Exact dimer ground states of a spin-½ chain with two dimers per cell

Each cell n ∈ ℤ has spins aₙ, bₙ, cₙ and dₙ of length ½ (ħ = 1), in that order. With Tₙ = aₙ + bₙ and Uₙ = cₙ + dₙ,

H = D + λV, D = Σₙ [0.5 Tₙ² + Uₙ²], V = Σₙ [dₙ·Tₙ₊₁ + dₙ·Tₙ].

Singlets on these dimers have energy 0. Bracket the range −λ₋ ≤ λ ≤ λ₊ in which no state is lower.

Bounds are rounded outwards (lower ones down, upper ones up), but values after ≈ are rounded to the nearest. Percentages come from the printed bounds.

If C is a spin, or a sum of spins, outside a dimer of total spin T, and has length at most ℓ, then −r T²/2 ≤ C·T ≤ ℓ T²/2, with r = 1 for ℓ = ½ and ℓ + 1 otherwise, the triplet being the worst case. H ≥ 0 as long as each dimer's term in D pays for its terms in λV.

For λ > 0, the terms of V, grouped by dimer, obey (dₙ₋₁ + dₙ)·Tₙ ≥ −2 Tₙ²/2, so λ₊ ≥ 1/2. H is also the sum of the translates of

0.25 T₁² + 0.25 T₂² + U₁² + λ[d₁·T₂ + d₁·T₁],

which on a₁…b₂ first turns negative at |λ| = 2.5000 for total spin 0, 1.3508 for 1 and 1.2573 for 2 (and no sooner for any other), so λ₊ ≥ 1.257.

Any state with ⟨λV⟩ < 0 wins once |λ| > ⟨D⟩/|⟨V⟩|. Trial states that gained little or nothing are left out. As a product state that repeats every two cells, couple a₁ with b₁ to a singlet, so that ⟨a₁·b₁⟩ = −3/4; couple c₁ + a₂ (spin 1) with d₁ to total spin ½, pointing up, so that, for example, ⟨c₁·d₁⟩ = −1/2, ⟨cᶻ₁⟩ = 1/3 and ⟨dᶻ₁⟩ = −1/6; likewise b₂ + c₂ with d₂, pointing up. Per cell this has ⟨D⟩ = 67/72 and ⟨V⟩ = −5/9, so λ₊ ≤ 67/40 ≈ 1.6750. The best state of a finite run, with singlets elsewhere, gives λ₊ ≤ 1.3820 on c₁…d₂ (total spin 1) and 1.3400 on c₁…d₃ (2). Matrix-product states of bond dimension χ give λ₊ ≤ 1.6734/1.2946 ≤ 1.2927 (χ = 4) and 1.5779/1.2286 ≤ 1.2844 (χ = 8). Sharing each term among its copies in a cluster, equally or optimally, gives these lower bounds on λ₊:

best cluster tried of each length | equal shares | optimized | short of 1.2844 by | time
d₁…d₂ | 0.829 | 0.829 | 35% | 0.01 s
a₁…b₂ | 1.257 | 1.257 | 2.1% | 0.02 s
a₁…c₂ | 1.257 | 1.257 | 2.1% | 0.02 s
a₁…d₂ | 0.883 | 1.257 | 2.1% | 0.03 s
a₁…a₃ | 0.883 | 1.257 | 2.1% | 0.07 s
a₁…b₃ | 1.111 | 1.271 | 1.0% | 0.1 s
a₁…c₃ | 1.111 | 1.271 | 1.0% | 0.5 s
a₁…d₃ | 1.055 | 1.272 | 0.97% | 3 s

So 1.272 ≤ λ₊ ≤ 1.2844. The lower bound comes from the row a₁…d₃, and the upper from the state with χ = 8, by separate certificates that are not printed.

For λ < 0, the terms of −V, grouped by dimer, obey −(dₙ₋₁ + dₙ)·Tₙ ≥ −Tₙ²/2, so λ₋ ≥ 1. H is also the sum of the translates of

0.25 T₁² + 0.25 T₂² + U₁² + λ[d₁·T₂ + d₁·T₁],

which on a₁…b₂ first turns negative at |λ| = 1.8508 for total spin 1, 1.5907 for 2 and 3.0000 for 3 (and no sooner for any other), so λ₋ ≥ 1.59.

As a product state that repeats every cell, point a₁, b₁, d₁ up and c₁ down. Per cell this has ⟨D⟩ = 2 and ⟨V⟩ = 1, so λ₋ ≤ 2. Finite runs give λ₋ ≤ 15/8 on c₁…d₂ (total spin 1) and 1.7426 on c₁…d₃ (2). Matrix-product states give λ₋ ≤ 1.47969/0.91143 ≤ 1.6235 (χ = 4) and 1.41377/0.87596 ≤ 1.614 (χ = 8). Clusters give these lower bounds on λ₋:

best cluster tried of each length | equal shares | optimized | short of 1.614 by | time
d₁…d₂ | 1.3899 | 1.3899 | 14% | 0.02 s
a₁…b₂ | 1.590 | 1.590 | 1.5% | 0.02 s
a₁…c₂ | 1.590 | 1.590 | 1.5% | 0.03 s
a₁…d₂ | 1.225 | 1.592 | 1.4% | 0.05 s
d₁…d₃ | 1.3899 | 1.592 | 1.4% | 0.08 s
a₁…b₃ | 1.440 | 1.603 | 0.68% | 0.2 s
a₁…c₃ | 1.440 | 1.603 | 0.68% | 0.6 s
a₁…d₃ | 1.387 | 1.6045 | 0.59% | 3 s

So 1.6045 ≤ λ₋ ≤ 1.614. The lower bound comes from the row a₁…d₃, and the upper from the state with χ = 8, by separate certificates that are not printed.